Two atoms in a one-dimensional trap with a point barrier

Atoms A and B of masses 1 and 6 move on a continuous line, each in a harmonic trap with ħ = ω = 1, at whose centre sits a fixed point barrier C. Pairs repel by gδ(x − x′), with g(AB) = 10, g(AC) = 3 and g(BC) = 5. E is the lowest level of even parity.

Bounds are rounded outwards (lower ones down, upper ones up). Gaps come from the printed numbers.

In mass-scaled coordinates this is a plane oscillator, where a pair of reduced mass μ makes a δ line of strength γ = g√μ: 10√(6/7) = 9.2582 for AB, 3√1 = 3.0000 for AC and 5√6 = 12.247 for BC. Each ordering fills a wedge of angle φ, with cos²φ = (6/7) × 1/1² = 6/7 (22.208°) for BAC, cos²φ = (6/7) × 6/6² = 1/7 (67.792°) for ABC and φ = 90° for ACB. Free levels are 1, 3, 3, 3, 5, 5, 5, 5, …, and hard cores on all three pairs give 1 + 180°/90.000° in ACB, so 1 ≤ E ≤ 3.

In the free state with (0, 0) quanta along and across AB, √π V = 9.2582 + 3.0000 + 12.247 ≈ 24.505, so first order estimates 1 + 24.505/√π = 14.825, beyond even the hard-core value.

Weinstein weakens each line by letting it act on only n Hermite modes. With G their free resolvent, each negative eigenvalue of 1/γ + G(ε) is a level lifted above ε. Take ε = 2.38 and the mode exp(−x²/2), which leaves 1.88 for the motion across. On one line G = Γ(−0.69)/2Γ(−0.19) = 0.3450846. Between lines √π G = Σⱼ C(2j, j) 4⁻ʲ cos²ʲφ/(2j + 1 − ε):
AB and AC: −1/1.38 + (3/7)/0.62 + (27/98)/2.62 + (135/686)/4.62 + (405/2744)/6.62 + …, so the whole series gives G = 0.1010728
AB and BC: −1/1.38 + (1/14)/0.62 + (3/392)/2.62 + (5/5488)/4.62 + 0.000114/6.62 + …, so G = −0.3420642
AC and BC: −1/1.38, so G = −0.4088330.
On AB, AC and BC, 1/γ + G = [[0.1080123 + 0.3450846, 0.1010728, −0.3420642], [0.1010728, 0.3333333 + 0.3450846, −0.4088330], [−0.3420642, −0.4088330, 0.0816497 + 0.3450846]], with eigenvalues −5.9×10⁻⁵, 0.446 and 1.11. Of one free level under 2.38, none can stay, so E ≥ 2.38. At 2.43, [[0.510, 0.151, −0.322], [0.151, 0.735, −0.395], [−0.322, −0.395, 0.483]] lifts zero of one, too few.

Rayleigh–Ritz with polynomials in each wedge's polar coordinates gives upper bounds. Gaps are relative to the shift from 1, about 1.81.
n | trial functions | lower | upper | gap | time
1 | hard cores | 2.38 | 3.00 | 34% | 0.14 s
2 | 19 | 2.784 | 2.822 | 2.1% | 0.19 s
4 | 61 | 2.8096 | 2.8139 | 0.24% | 0.25 s
8 | 127 | 2.81290 | 2.81384 | 0.052% | 0.43 s
16 | 271 | 2.81358 | 2.81384 | 0.014% | 1.1 s
32 | 433 | 2.813763 | 2.813835 | 0.0040% | 4.1 s
So 2.813763 ≤ E ≤ 2.813835. Eight modes give 2.598 without AB (whose trial ⟨V⟩ is 0.011), 2.513 without AC (whose trial ⟨V⟩ is 0.097) and 2.023 without BC (whose trial ⟨V⟩ is 0.051).

The same methods enclose the other low levels of this symmetry.
level | free | bounds (lower at n = 8) | all cores hard
second | 3 | [3.51518, 3.51529] | 1 + 180°/67.792° ≈ 3.655 in ABC
third | 3 | [4.71567, 4.71616] | 3 + 180°/90.000° ≈ 5.000 in ACB
fourth | 3 | [4.7810, 4.7839] | 1 + 360°/90.000° ≈ 5.000 in ACB
fifth | 5 | [5.48904, 5.48945] | 3 + 180°/67.792° ≈ 5.655 in ABC
sixth | 5 | [6.104853, 6.104854] | 1 + 360°/67.792° ≈ 6.310 in ABC

Scaling all couplings:
g(AB), g(AC), g(BC) | lower at n = 16 | upper
1, 0.3, 0.5 | 1.90928 | 1.90948
5, 1.5, 2.5 | 2.66575 | 2.66608
20, 6, 10 | 2.89798 | 2.89818
100, 30, 50 | 2.97722 | 2.97738